Necessary and sufficient conditions for the tail 1/r⁵ with interior 7/2 − 5r²/2 to bind

In the continuum in three dimensions, H = −∇² − g v(r) (ħ = 1, mass ½), with v(r) = 7/2 − 5r²/2 for r < 1 and v(r) = 1/r⁵ beyond. For angular momenta ℓ = 0, 1, 2, 5, 6, 7 and 15, bound the coupling at which the first bound state appears.

Bounds and their coefficients are rounded outwards (lower bounds down, sufficient couplings up). The table of lower bounds and the errors come from the printed numbers.

With t = ln r and λ = ℓ + ½, a sector binds exactly when some w(t), which stands for √r times the radial function, has ∫(w′² + λ²w²) dt < g∫q w² dt, where q = r²v. Hölder's inequality and the sharp Sobolev inequality on the line then require g^p I(p) ≥ C(2λ)^(2p−1), with I(p) = ∫q^p dt and C = p^p Γ(p)²/((p − 1)^(p−1) Γ(2p)) (Glaser–Martin–Grosse–Thirring). p = 1 is Bargmann's condition.

I(1) = ∫₀¹ [7r/2 − 5r³/2] dr + ∫₁^∞ dr/r⁴ = 7/4 − 5/8 + 1/3 = 35/24 ≈ 1.45833, so g ≥ 48λ/35
I(5/4) ≈ 1.30161, so g ≥ 2.0882λ^(6/5)
I(3/2) ≈ 1.202698, so g ≥ 2.2581λ^(4/3)
I(2) = ∫₀¹ [49r³/4 − 35r⁵/2 + 25r⁷/4] dr + ∫₁^∞ dr/r⁷ = 49/16 − 35/12 + 25/32 + 1/6 = 35/32 = 1.09375, so g ≥ 2.2082λ^(3/2)
I(3) = ∫₀¹ [343r⁵/8 − 735r⁷/8 + 525r⁹/8 − 125r¹¹/8] dr + ∫₁^∞ dr/r¹⁰ = 343/48 − 735/64 + 105/16 − 125/96 + 1/9 = 595/576 ≈ 1.032986, so g ≥ 1.9102λ^(5/3)
I(4) = ∫₀¹ [2401r⁷/16 − 1715r⁹/4 + 3675r¹¹/8 − 875r¹³/4 + 625r¹⁵/16] dr + ∫₁^∞ dr/r¹³ = 2401/128 − 343/8 + 1225/32 − 125/8 + 625/256 + 1/12 = 817/768 ≈ 1.06380, so g ≥ 1.6895λ^(7/4)
I(6) = ∫₀¹ [117649r¹¹/64 − 252105r¹³/32 + 900375r¹⁵/64 − 214375r¹⁷/16 + 459375r¹⁹/64 − 65625r²¹/32 + 15625r²³/64] dr + ∫₁^∞ dr/r¹⁹ = 117649/768 − 36015/64 + 900375/1024 − 214375/288 + 91875/256 − 65625/704 + 15625/1536 + 1/18 = 42805/33792 ≈ 1.26672, so g ≥ 1.4343λ^(11/6)
p → ∞ is Hardy's bound. q peaks at r ≈ 0.837, where dq/dr = 7r − 10r³ vanishes, and q ≤ 1.225 gives g ≥ 40λ²/49.

The resulting lower bounds on g are:
ℓ | p = 1 | 5/4 | 3/2 | 2 | 3 | 4 | 6 | ∞
0 | 0.685 | 0.9089 | 0.896 | 0.780 | 0.601 | 0.502 | 0.402 | 0.204
1 | 2.05 | 3.39 | 3.87 | 4.056 | 3.75 | 3.43 | 3.01 | 1.83
2 | 3.42 | 6.27 | 7.66 | 8.72 | 8.79 | 8.39 | 7.69 | 5.10
5 | 7.54 | 16.1 | 21.9 | 28.4 | 32.73 | 33.37 | 32.65 | 24.6
6 | 8.91 | 19.7 | 27.3 | 36.5 | 43.2 | 44.70 | 44.35 | 34.4
7 | 10.2 | 23.4 | 33.1 | 45.3 | 54.8 | 57.42 | 57.66 | 45.9
15 | 21.2 | 55.9 | 87.2 | 134 | 184 | 204 | 218.2 | 196

As v never rises, the s wave also needs √g ∫√v dr ≥ π/2 (Calogero–Cohn), and ∫√v dr ≈ 2.28105 gives g ≥ 0.474. Martin's s-wave condition is g² ∫v dr ∫r²v dr ≥ 1. Here ∫v dr = 7/2 − 5/6 + 1/4 = 35/12 ≈ 2.91667 and ∫r²v dr = 7/6 − 1/2 + 1/2 = 7/6 ≈ 1.16667, so g ≥ 0.542.

Any trial w gives a sufficient coupling, the left side's integral over the right's. Calogero's has a kink at r = R, and the Sobolev optimizers are smooth.
ℓ = 0: √min(r/R, R/r) with R = 0.74 gives 1/0.98056, or 1.020. √sech(ln(r/0.7)) gives (3π/8)/1.26869, or 0.929.
ℓ = 1: min(r/R, R/r)^(3/2) with R = 0.77 gives 3/0.58035, or 5.17. sech(3 ln(r/0.73)/2) gives 4/0.977323, or 4.0929.
ℓ = 2: min(r/R, R/r)^(5/2) with R = 0.79 gives 5/0.40696, or 12.29. sech²(5 ln(r/0.74)/4) gives 8/0.884629, or 9.044.
ℓ = 5: min(r/R, R/r)^(11/2) with R = 0.81 gives 11/0.21022, or 52.4. sech³(11 ln(r/0.78)/6) gives (704/35)/0.599371, or 33.559.
ℓ = 6: min(r/R, R/r)^(13/2) with R = 0.82 gives 13/0.18044, or 72.1. sech³(13 ln(r/0.78)/6) gives (832/35)/0.527086, or 45.10.
ℓ = 7: min(r/R, R/r)^(15/2) with R = 0.82 gives 15/0.15791, or 95.0. sech⁵(3 ln(r/0.78)/2) gives (2560/77)/0.569523, or 58.38.
ℓ = 15: min(r/R, R/r)^(31/2) with R = 0.84 gives 31/0.078339, or 396. sech⁸(31 ln(r/0.8)/16) gives (1015808/12155)/0.376606, or 221.91.

A validated node count gives the true thresholds, and relative errors are measured from the middle of its interval. The table has them for the better upper bound and for the best finite p above. Its last columns share out the latter's loss, unless that is negligible, between the two inequalities, in the true state (uncertified).
ℓ | between | upper bound's error | p | its error | Hölder's share | Sobolev's
0 | 0.91831 and 0.91832 | 1.2% | 5/4 | 1.0% | 77% | 23%
1 | 4.08393 and 4.08394 | 0.22% | 2 | 0.68% | 77% | 23%
2 | 8.9526 and 8.9527 | 1.0% | 3 | 1.8% | 67% | 33%
5 | 33.5133 and 33.5134 | 0.14% | 4 | 0.43% | 76% | 24%
6 | 44.986 and 44.987 | 0.25% | 4 | 0.64% | 71% | 29%
7 | 58.094 and 58.095 | 0.49% | 6 | 0.75% | 65% | 35%
15 | 221.714 and 221.715 | 0.088% | 6 | 1.6% | 59% | 41%